Bound states of a network with six attractive vertices and four leads

The wires are AL, BF, CD, EF, FJ, GH, GJ, HK, IL of length 1; AB, BC, CE, CL, DG, HI of length 2. Half-infinite leads start at D, H, I and J. A continuous ψ has the energy ∫ψ′² + Σαψ(vertex)², with α = −3/2 at A, B, C and E; α = −1 at D; α = −1/2 at K; α = 0 at F, G, H, I, J and L. Count the levels λ = −κ² below the continuum, and bound them.

Bounds on λ and κ are rounded outwards (lower ones down, upper ones up), and for the supersolution κ coth κℓ is rounded down and κ/sinh κℓ up. Percentages and factors come from the printed bounds, and are rounded up.

For given vertex values, named after the vertices, the least energy is approached with ψ linear on the wires and nearly constant on the leads:

B²/2 + C² + D²/2 + 3F² + 5G²/2 + 5H²/2 + 3I²/2 + 2J² + K²/2 + 5L²/2 − AB − 2AL − BC − 2BF − 2CD − CE − CL − DG − 2EF − 2FJ − 2GH − 2GJ − HI − 2HK − 2IL
= (1/2)(K − 2H)² + (1/2)(D − 2C − G)² + (1/2)(H − 2G − I)² + (I − G − L)² + 2(J − F/2 − G/2)² + (1/2)(B − A − C − 2F)² − (1/2)(A + C + 2F + 2L)² − (C + E/2 + G − L/2)² + (1/4)(E − 4F + 2G − L)² − (3/2)(F − G − 2L/3)² + (25/6)L².

With three negative squares, there are exactly three negative levels. Only eleven squares appear, so there is also a bounded solution at exactly zero energy.

Cutting every wire at its midpoint lowers all levels, and forcing ψ = 0 at a vertex's neighbours raises the lowest. Either way, each attractive vertex is left at the centre of a star, whose κ solves one equation.

vertex | cut star | pinned star
A, E | κ[tanh(κ/2) + tanh(κ)] = 3/2, κ ≤ 1.133 | unbound: Σ1/ℓ = 3/2 ≥ 3/2
B | κ[tanh(κ/2) + 2 tanh(κ)] = 3/2, κ ≤ 0.845 | unbound: Σ1/ℓ = 2 ≥ 3/2
C | κ[tanh(κ/2) + 3 tanh(κ)] = 3/2, κ ≤ 0.699 | unbound: Σ1/ℓ = 5/2 ≥ 3/2
D | κ[1 + tanh(κ/2) + tanh(κ)] = 1, κ ≤ 0.562 | unbound: Σ1/ℓ = 3/2 ≥ 1
K | κ[tanh(κ/2)] = 1/2, κ ≤ 1.044 | unbound: Σ1/ℓ = 1 ≥ 1/2

So λ₁ ≥ −1.29. No pinned star binds, though the network does.

For given vertex values, the least energy plus κ²∫ψ² is a quadratic form. Its matrix Q has the diagonal α + κ×(leads) + Σκ coth κℓ and the off-diagonals −κ/sinh κℓ. At κ = 0.78, (κ coth κℓ, κ/sinh κℓ) is (1.195, 0.906) for ℓ = 1; (0.852, 0.343) for ℓ = 2. Rounded down and applied to (115, 75, 46, 25, 119, 54, 10, 6, 14, 19, 8, 41), Q gives

A: 0.547×115 − 0.343×75 − 0.906×41 = 0.034
B: 1.399×75 − 0.343×(115 + 46) − 0.906×54 = 0.778
C: 2.251×46 − 0.343×(75 + 119 + 41) − 0.906×25 = 0.291
D: 1.827×25 − 0.906×46 − 0.343×10 = 0.569
E: 0.547×119 − 0.343×46 − 0.906×54 = 0.391
F: 3.585×54 − 0.906×(75 + 119 + 19) = 0.612
G: 3.242×10 − 0.343×25 − 0.906×(6 + 19) = 1.195
H: 4.022×6 − 0.906×(10 + 8) − 0.343×14 = 3.022
I: 2.827×14 − 0.343×6 − 0.906×41 = 0.374
J: 3.170×19 − 0.906×(54 + 10) = 2.246
K: 0.695×8 − 0.906×6 = 0.124
L: 3.242×41 − 0.906×(115 + 14) − 0.343×46 = 0.27

Such a positive vector with no negative row (a supersolution) makes Q positive semidefinite, so λ₁ ≥ −0.6084. In general Q has one negative pivot for each level below −κ². Take the pivots from A to L.

At κ = 0.777 they are 0.543, 1.18, 2.14, 1.44, 0.473, 0.894, 3.14, 3.75, 2.79, 1.90, 0.470, 0.018, and at 0.776 the negative one is L's −0.031, so −0.6038 ≤ λ₁ ≤ −0.6021.
At κ = 0.609 they are 0.346, 0.622, 1.55, 0.884, 0.181, −6.31, 2.85, 3.27, 2.41, 2.74, 0.342, 0.012, and at 0.608 the negative ones are F's −6.5 and L's −0.011, so −0.3709 ≤ λ₂ ≤ −0.3696.
At κ = 0.216 they are 0.046, −4.51, 1.16, −0.087, 1.83, 2.30, 1.66, 2.18, 1.65, 1.66, 0.025, 0.134, and at 0.215 the negative ones are B's −4.6, D's −0.089 and L's −0.17, so −0.04666 ≤ λ₃ ≤ −0.04622.

Against those upper bounds, κ² of the deepest cut stars overstates the binding energies by at most a factor of 2.2, a factor of 3.5 and a factor of 24, and the supersolution, with κ set just above the numerical ground state's, overstates the first by at most 1.1%.